Density-matrix conditions for the cation of p-quinone methide in the Pariser–Parr–Pople model

The neutral parent is C₇H₆O, with the SMILES C=C1C=CC(=O)C=C1. Its eight heavy atoms, numbered in that order, have one π orbital each, and the eight bonds are 1–2–3–4–5–6, 7–8, 2–8 and 5–7. The Hamiltonian is H = −t Σ hᵢⱼ + Σ εᵢnᵢ + U Σ nᵢ↑nᵢ↓ + Σ Vᵢⱼ(nᵢ − 1)(nⱼ − 1), where hᵢⱼ = Σσ (c†ᵢσ cⱼσ + h.c.) hops along a bond. Here t = 2.4 eV and U = 11.13 eV. The site energy εᵢ is −4 eV on oxygen 6, and 0 elsewhere. The geometry is idealized as flat, with bonds of 1.4 Å, regular rings and radial bonds from the rings. The last sum has each pair of atoms once. At r Å apart, Vᵢⱼ is the Mataga–Nishimoto form U/(1 + Ur/14.4) rounded to 0.01 eV, which at the shortest distances gives 5.35 eV at 1.40 Å, 3.87 eV at 2.425 Å and 3.52 eV at 2.80 Å.

We bound E₀, the lowest energy of this finite lattice model with seven π electrons and any spin, by minimizing ⟨H⟩ under conditions that every two-electron density matrix obeys. The dual solutions are verified in interval arithmetic.

Bounds are rounded outwards (lower ones down, upper ones up). Gaps, gains and their percentages come from the printed numbers.

The Hückel levels are −5.852, −4.505, −2.400, −2.242, 0.192, 2.400, 3.280 and 5.126 eV, so seven free electrons leave an open shell, with one in the orbital at −2.242 eV. The best determinant found gives E₀ ≤ −18.669 eV and a Lanczos vector of spin 1/2 over 3920 determinants gives E₀ ≤ −20.170 eV, a correlation energy of 1.501 eV.

Averaged over spin rotations and the symmetry (3↔8, 4↔7), the one- and two-electron density matrices have 616 distinct entries, which fix ⟨H⟩ and are tied by ⟨Σnᵢ⟩ = 7 and ⟨c†c(Σnᵢ − 7)⟩ = 0. Condition D asks for ⟨A†A⟩ ≥ 0 for every combination A of products cc, which gives blocks of 36 singlet and 28 triplet pairs. Alone, it lets all 21 electron pairs take the ground state of two electrons with the one-body terms divided by 6, after the products of charges are expanded. That energy is at least −7.7833 eV for a singlet and −7.7740 eV for a triplet, so E₀ ≥ 110.91 + 21×(−7.7833) = −52.5393 eV. This puts 3.92 electrons in one orbital.

Q does the same for c†c†, and G for c†c less a constant, with 64 charge and 64 spin operators. T1 and T2 ask for ⟨A†A + AA†⟩ ≥ 0 with A made of ccc or of c†cc, in which three-electron terms cancel; T2 has 512 spin-½ and 224 spin-3/2 operators. Symmetry splits the blocks further.

conditions | largest block | seconds | E₀ ≥ | gap/correlation energy
DQ | 24 | 0.6 | −26.631 | 430%
DG | 40 | 1.4 | −20.952 | 52%
DQG | 40 | 1.5 | −20.776 | 40%
DQG + T1 | 94 | 4.7 | −20.451 | 19%
DQG + T2 terms within a bond | 40 | 1.5 | −20.776 | 40%
DQG + T2 terms on any two atoms | 108 | 2.6 | −20.662 | 33%
DQG + T1 + T2 | 288 | 40 | −20.315 | 9.7%
DQG at Sᶻ = ½, without the spin average | 79 | 16 | −20.612 | 29%

The optima found violate the missing conditions by these lowest eigenvalues, for A with a unit vector of coefficients over distinct products of spin orbitals.

optimum | Q (singlet, triplet) | G (charge, spin) | T1 (spin ½, 3/2) | T2 (spin ½, 3/2)
D | −2.5, −2.5 | −8.6, −9.8 | −2.5, −2.5 | −9.8, −9.8
DQ | imposed | −2.2, −2.1 | −0.48, −0.47 | −2.3, −2.2
DG | −0.12, −0.0038 | imposed | −0.14, −0.033 | −0.15, −0.042
DQG | imposed | imposed | −0.035, −0.026 | −0.049, −0.037
DQG + T1 | imposed | imposed | imposed | −0.011, −0.014

A most violated T2 operator at the DQG optimum has 0.01%, 46.24% and 53.75% of its weight on one, two and three atoms. Of the 0.461 eV that T1 and T2 gain together, T1 alone brings 70% and T2 within bonds 0%. Taking one block out of DQG lowers its unrounded bound (in eV) by 4.452 for G's charge block, 0.500 for D's singlets, 0.467 for G's spin block, 0.175 for Q's singlets and 0.070 for D's triplets, and by under 0.001 for Q's triplets. Some of the uncertified optimal moments compare with the symmetry-averaged trial state's as follows.

moment | DQ | DQG | all five | trial state
⟨n₁⟩ | 0.910 | 0.720 | 0.694 | 0.684
⟨n₂⟩ | 0.899 | 0.902 | 0.898 | 0.897
⟨n₃⟩ | 0.841 | 0.879 | 0.882 | 0.884
⟨n₄⟩ | 0.826 | 0.875 | 0.883 | 0.888
⟨n₅⟩ | 0.876 | 0.814 | 0.812 | 0.809
⟨n₁↑n₁↓⟩ | 0.001 | 0.024 | 0.028 | 0.029
⟨n₂↑n₂↓⟩ | 0.008 | 0.135 | 0.148 | 0.154
⟨n₃↑n₃↓⟩ | 0.004 | 0.095 | 0.113 | 0.120
⟨n₄↑n₄↓⟩ | 0.003 | 0.092 | 0.109 | 0.117
⟨n₅↑n₅↓⟩ | 0.003 | 0.088 | 0.099 | 0.102
⟨h₁₂⟩ | 0.218 | 1.254 | 1.253 | 1.272
⟨h₂₃⟩ | 0.281 | 0.887 | 0.891 | 0.886
⟨h₃₄⟩ | 0.408 | 1.298 | 1.353 | 1.383
⟨h₄₅⟩ | 0.284 | 0.878 | 0.880 | 0.880
⟨h₅₆⟩ | 0.139 | 1.176 | 1.164 | 1.159
⟨S₁·S₂⟩ | −0.017 | −0.265 | −0.239 | −0.236
⟨S₂·S₃⟩ | −0.024 | −0.136 | −0.114 | −0.103
⟨S₃·S₄⟩ | −0.046 | −0.316 | −0.313 | −0.316
⟨S₄·S₅⟩ | −0.018 | −0.143 | −0.130 | −0.123
natural occupation 3 | 1.047 | 1.786 | 1.845 | 1.871
natural occupation 4 | 0.985 | 1.013 | 1.000 | 0.992
natural occupation 5 | 0.921 | 0.167 | 0.157 | 0.138

As the electron number N varies, the first three rungs give these lower bounds.

N | best determinant | trial spin | E₀ ≤ | DQ | DG | DQG | last gap/correlation energy
6 | −15.386 | 0 | −16.625 | −20.552 | −17.324 | −17.142 | 42%
7 | −18.669 | 1/2 | −20.170 | −26.631 | −20.952 | −20.776 | 40%
8 | −17.262 | 0 | −18.904 | −28.951 | −19.504 | −19.287 | 23%
9 | −9.924 | 1/2 | −11.254 | −16.468 | −12.326 | −11.732 | 36%
10 | 2.762 | 0 | 1.280 | −1.098 | 0.227 | 0.983 | 20%